From DQ towards DQG, one inequality at a time: HCPH, (5e, 5o)

The model geometry is planar Cs, with these bond lengths in Å: C–P 1.63; C–H1 1.09; P–H2 1.44. Angles: H1–C–P 140°, H2–P–C 99°. Dihedral: H1–C–P–H2 180°. H is the Coulomb Hamiltonian of 5 electrons in the 5 natural orbitals of a ²A′ CASSCF/cc-pVDZ solution, with 9 inner orbitals (8 a′, 1 a″) kept full. This finite model is defined by its integrals in double precision, and its lower bounds say nothing about the continuum.

Orbitals (Cs labels; main atomic weights):
1 (a′): σ(C–H1); H1 1s 42%, C 2p 35%
2 (a″): π(C–P); P 3p 51%, C 2p 48%
3 (a′): on C; C 2p 82%, C 2s 9%
4 (a″): π*(C–P); C 2p 52%, P 3p 48%
5 (a′): σ*(C–H1); H1 1s 56%, C 2p 24%

The determinant Φ with occupations |22100⟩ and unpaired spins up lies at −379.6637 hartree. E is H's lowest doublet eigenvalue, in millihartree (mEh) from there, and −E will be called the correlation energy. Starting from the DQ lower bound, how much does each short violated inequality of type G buy?

Energy bounds are rounded outwards (lower ones down, upper ones up). The gaps and percentages that follow come from the printed numbers.

⟨H⟩ is linear in the one- and two-electron density matrices (the moments), so its minimum under conditions that every state obeys is a lower bound, here certified in interval arithmetic. The minimizing moments are called the optimum. With annihilators a, occupations n = a†a and their total N, ⟨B†B⟩ ≥ 0 for any linear combination B of monomials aa (D), a†a† (Q) or a†a (G). With S_z = S = 1/2, the sum rules are ⟨X(N↑ − 3)⟩ = ⟨X(N↓ − 2)⟩ = ⟨XS₊⟩ = 0 for X = 1 or a†a.

Full CI (39 ²A′ functions) gives a state Ψ with the leading weights |22100⟩ 0.919, |20120⟩ 0.051, |21110⟩ 0.017, |02102⟩ 0.0070, |11111⟩ 0.0026, |12101⟩ 0.0011 and occupations 1.979, 1.876, 1.000, 0.125, 0.020. Ψ proves E ≤ −50.42 and is numerically exact, so a lower bound's gap to that is its own slack. DQ gives E ≥ −84.9, a gap of 68% of the correlation energy, and DQG gives E ≥ −52.92 (5.0%, in 0.06 s). Each step below finds a few monomials that expose a violation in the last optimum, imposes the condition on all their combinations (a small block of its matrix), and minimizes again. Progress is given as a share of the way from DQ to DQG. Moments are uncertified, and those of the DQ optimum include the occupations 1.943, 1.881, 1.004, 0.119, 0.053.

Step 1. The optimum violates G on orbitals 1 [σ(C–H1)], 2 [π(C–P)], 4 [π*(C–P)] and 5 [σ*(C–H1)]. Take B₁ = a†₄↑a₂↑, B₂ = a†₂↓a₄↓ and B₃ = a†₁↑a₅↑.
rounded mean of | Ψ | DQ
B₁†B₁ = n₂↑(1−n₄↑) = n₂↑ − n₂↑n₄↑ | 0.931 | 0.933
B₂†B₂ = (1−n₂↓)n₄↓ = n₄↓ − n₂↓n₄↓ | 0.056 | 0.049
B₃†B₃ = (1−n₁↑)n₅↑ = n₅↑ − n₁↑n₅↑ | 0.009 | 0.027
B₁†B₂ = a†₂↑a₄↑a†₂↓a₄↓ = a†₂↑a†₂↓a₄↓a₄↑ | −0.219 | −0.230
B₁†B₃ = a†₂↑a₄↑a†₁↑a₅↑ = −a†₁↑a†₂↑a₅↑a₄↑ | −0.006 | −0.153
B₂†B₃ = a†₄↓a₂↓a†₁↑a₅↑ = −a†₁↑a†₄↓a₅↑a₂↓ | 0.001 | −0.006
For B = B₁ + 2B₂ + 2B₃, the last column gives ⟨B†B⟩ = 0.933 + 4×0.049 + 4×0.027 − 4×0.230 − 4×0.153 − 8×0.006 = −0.343, against 0.299 in Ψ. Then E ≥ −80.3, up by 4.6, and 14% of the way.

Step 2. The optimum violates G on orbitals 1 [σ(C–H1)], 2 [π(C–P)], 4 [π*(C–P)] and 5 [σ*(C–H1)]. Take B₁ = a†₄↓a₂↓, B₂ = a†₂↑a₄↑ and B₃ = a†₁↑a₅↑.
rounded mean of | Ψ | after step 1
B₁†B₁ = n₂↓(1−n₄↓) = n₂↓ − n₂↓n₄↓ | 0.931 | 0.931
B₂†B₂ = (1−n₂↑)n₄↑ = n₄↑ − n₂↑n₄↑ | 0.056 | 0.057
B₃†B₃ = (1−n₁↑)n₅↑ = n₅↑ − n₁↑n₅↑ | 0.009 | 0.024
B₁†B₂ = a†₂↓a₄↓a†₂↑a₄↑ = a†₂↑a†₂↓a₄↓a₄↑ | −0.219 | −0.218
B₁†B₃ = a†₂↓a₄↓a†₁↑a₅↑ = −a†₁↑a†₂↓a₅↑a₄↓ | −0.027 | −0.150
B₂†B₃ = a†₄↑a₂↑a†₁↑a₅↑ = −a†₁↑a†₄↑a₅↑a₂↑ | 0.009 | −0.025
For B = B₁ + 2B₂ + 2B₃, the last column gives ⟨B†B⟩ = 0.931 + 4×0.057 + 4×0.024 − 4×0.218 − 4×0.150 − 8×0.025 = −0.417, against 0.279 in Ψ. Then E ≥ −77.8, up by 2.5, and 22% of the way.

Step 3. The optimum violates G on orbitals 1 [σ(C–H1)], 2 [π(C–P)], 4 [π*(C–P)] and 5 [σ*(C–H1)]. Take B₁ = a†₄↓a₂↓, B₂ = a†₂↑a₄↑ and B₃ = a†₁↓a₅↓.
rounded mean of | Ψ | after step 2
B₁†B₁ = n₂↓(1−n₄↓) = n₂↓ − n₂↓n₄↓ | 0.931 | 0.936
B₂†B₂ = (1−n₂↑)n₄↑ = n₄↑ − n₂↑n₄↑ | 0.056 | 0.053
B₃†B₃ = (1−n₁↓)n₅↓ = n₅↓ − n₁↓n₅↓ | 0.009 | 0.021
B₁†B₂ = a†₂↓a₄↓a†₂↑a₄↑ = a†₂↑a†₂↓a₄↓a₄↑ | −0.219 | −0.208
B₁†B₃ = a†₂↓a₄↓a†₁↓a₅↓ = −a†₁↓a†₂↓a₅↓a₄↓ | −0.005 | −0.132
B₂†B₃ = a†₄↑a₂↑a†₁↓a₅↓ = −a†₁↓a†₄↑a₅↓a₂↑ | 0.001 | −0.002
For B = B₁ + 2B₂ + 2B₃, the last column gives ⟨B†B⟩ = 0.936 + 4×0.053 + 4×0.021 − 4×0.208 − 4×0.132 − 8×0.002 = −0.144, against 0.303 in Ψ. Then E ≥ −75.5, up by 2.3, and 29% of the way.

Step 4. The optimum violates G on orbitals 1 [σ(C–H1)], 2 [π(C–P)], 4 [π*(C–P)] and 5 [σ*(C–H1)]. Take B₁ = a†₄↑a₂↑, B₂ = a†₂↓a₄↓ and B₃ = a†₁↓a₅↓.
rounded mean of | Ψ | after step 3
B₁†B₁ = n₂↑(1−n₄↑) = n₂↑ − n₂↑n₄↑ | 0.931 | 0.931
B₂†B₂ = (1−n₂↓)n₄↓ = n₄↓ − n₂↓n₄↓ | 0.056 | 0.053
B₃†B₃ = (1−n₁↓)n₅↓ = n₅↓ − n₁↓n₅↓ | 0.009 | 0.020
B₁†B₂ = a†₂↑a₄↑a†₂↓a₄↓ = a†₂↑a†₂↓a₄↓a₄↑ | −0.219 | −0.202
B₁†B₃ = a†₂↑a₄↑a†₁↓a₅↓ = −a†₁↓a†₂↑a₅↓a₄↑ | −0.029 | −0.131
B₂†B₃ = a†₄↓a₂↓a†₁↓a₅↓ = −a†₁↓a†₄↓a₅↓a₂↓ | 0.009 | −0.016
For B = B₁ + 2B₂ + 2B₃, the last column gives ⟨B†B⟩ = 0.931 + 4×0.053 + 4×0.020 − 4×0.202 − 4×0.131 − 8×0.016 = −0.237, against 0.271 in Ψ. Then E ≥ −73.8, up by 1.7, and 35% of the way.

Step 5. The optimum violates G on orbitals 1 [σ(C–H1)], 2 [π(C–P)], 4 [π*(C–P)] and 5 [σ*(C–H1)]. Take B₁ = a†₅↑a₁↑, B₂ = a†₄↑a₂↑ and B₃ = a†₁↓a₅↓.
rounded mean of | Ψ | after step 4
B₁†B₁ = n₁↑(1−n₅↑) = n₁↑ − n₁↑n₅↑ | 0.989 | 0.975
B₂†B₂ = n₂↑(1−n₄↑) = n₂↑ − n₂↑n₄↑ | 0.931 | 0.935
B₃†B₃ = (1−n₁↓)n₅↓ = n₅↓ − n₁↓n₅↓ | 0.009 | 0.020
B₁†B₂ = a†₁↑a₅↑a†₄↑a₂↑ = −a†₁↑a†₄↑a₅↑a₂↑ | 0.009 | 0.015
B₁†B₃ = a†₁↑a₅↑a†₁↓a₅↓ = a†₁↑a†₁↓a₅↓a₅↑ | −0.087 | −0.151
B₂†B₃ = a†₂↑a₄↑a†₁↓a₅↓ = −a†₁↓a†₂↑a₅↓a₄↑ | −0.029 | −0.111
For B = B₁ + B₂ + 6B₃, the last column gives ⟨B†B⟩ = 0.975 + 0.935 + 36×0.020 + 2×0.015 − 12×0.151 − 12×0.111 = −0.484, against 0.870 in Ψ. Then E ≥ −71.2, up by 2.6, and 43% of the way.

Step 6. The optimum violates G on orbitals 4 [π*(C–P)] and 5 [σ*(C–H1)]. Take B₁ = a†₄↑a₄↓ and B₂ = a†₅↑a₅↓.
rounded mean of | Ψ | after step 5
B₁†B₁ = (1−n₄↑)n₄↓ = n₄↓ − n₄↑n₄↓ | 0.004 | 0.007
B₂†B₂ = (1−n₅↑)n₅↓ = n₅↓ − n₅↑n₅↓ | 0.002 | 0.003
B₁†B₂ = a†₄↓a₄↑a†₅↑a₅↓ = a†₄↓a†₅↑a₅↓a₄↑ | −0.001 | −0.012
In the last column the cross term's size exceeds the Cauchy–Schwarz limit √(0.007×0.003) = 0.005. For B = B₁ + B₂, ⟨B†B⟩ = 0.007 + 0.003 − 2×0.012 = −0.014, against 0.004 in Ψ. Then E ≥ −70.4, up by 0.8, and 45% of the way.

Step 7. The optimum violates G on orbitals 3 [on C] and 4 [π*(C–P)]. For B = a†₄↑a₃↓, B†B = n₃↓(1−n₄↑) = n₃↓ − n₃↓n₄↑ has the mean 0.001 in Ψ, but −0.006 in that optimum. Then E ≥ −70.2, up by 0.2, and 46% of the way.

Step 8. The optimum violates G on orbitals 2 [π(C–P)] and 3 [on C]. For B = a†₃↑a₂↓, B†B = n₂↓(1−n₃↑) = n₂↓ − n₂↓n₃↑ has the mean 0.001 in Ψ, but −0.005 in that optimum. Then E ≥ −70.1, up by 0.1, and 46% of the way.

Step 9. The optimum violates G on orbitals 1 [σ(C–H1)], 2 [π(C–P)], 4 [π*(C–P)] and 5 [σ*(C–H1)]. Take B₁ = a†₅↓a₁↓, B₂ = a†₄↓a₂↓ and B₃ = a†₁↑a₅↑.
rounded mean of | Ψ | after step 8
B₁†B₁ = n₁↓(1−n₅↓) = n₁↓ − n₁↓n₅↓ | 0.988 | 0.977
B₂†B₂ = n₂↓(1−n₄↓) = n₂↓ − n₂↓n₄↓ | 0.931 | 0.926
B₃†B₃ = (1−n₁↑)n₅↑ = n₅↑ − n₁↑n₅↑ | 0.009 | 0.021
B₁†B₂ = a†₁↓a₅↓a†₄↓a₂↓ = −a†₁↓a†₄↓a₅↓a₂↓ | 0.009 | 0.001
B₁†B₃ = a†₁↓a₅↓a†₁↑a₅↑ = a†₁↑a†₁↓a₅↓a₅↑ | −0.087 | −0.127
B₂†B₃ = a†₂↓a₄↓a†₁↑a₅↑ = −a†₁↑a†₂↓a₅↑a₄↓ | −0.027 | −0.119
For B = B₁ + B₂ + 6B₃, the last column gives ⟨B†B⟩ = 0.977 + 0.926 + 36×0.021 + 2×0.001 − 12×0.127 − 12×0.119 = −0.291, against 0.893 in Ψ. Then E ≥ −68.9, up by 1.2, and 50% of the way.

Step 10. The optimum violates G on orbitals 1 [σ(C–H1)] and 2 [π(C–P)]. Take B₁ = a†₁↑a₂↑ and B₂ = a†₁↓a₂↓.
rounded mean of | Ψ | after step 9
B₁†B₁ = (1−n₁↑)n₂↑ = n₂↑ − n₁↑n₂↑ | 0.009 | 0.008
B₂†B₂ = (1−n₁↓)n₂↓ = n₂↓ − n₁↓n₂↓ | 0.010 | 0.001
B₁†B₂ = a†₂↑a₁↑a†₁↓a₂↓ = −a†₁↓a†₂↑a₂↓a₁↑ | 0.001 | 0.010
In the last column the cross term's size exceeds the Cauchy–Schwarz limit √(0.008×0.001) = 0.003. For B = B₁ − B₂, ⟨B†B⟩ = 0.008 + 0.001 − 2×0.010 = −0.011, against 0.017 in Ψ. Then E ≥ −68.8, up by 0.1, and 50% of the way.

Some later steps, taken in the same way:
step | type | the block's lowest eigenvalue | E ≥ | of the way | gap over −E
15 | G | −0.0035 | −68.0 | 53% | 35%
20 | G | −0.0033 | −67.8 | 53% | 34%
30 | G | −0.0022 | −67.3 | 55% | 33%
40 | G | −0.0012 | −67.0 | 56% | 33%

At step 10, withdrawing the block of step 1, 2, 3, 4, 5, 6, 7, 8, 9 or 10 would cost 3.6, 0.6, 3.2, 0.6, 1.3, 0.7, under 0.1, under 0.1, 1.2 or 0.1 mEh. After step 40, the whole matrix still has an eigenvalue of −0.070 in G.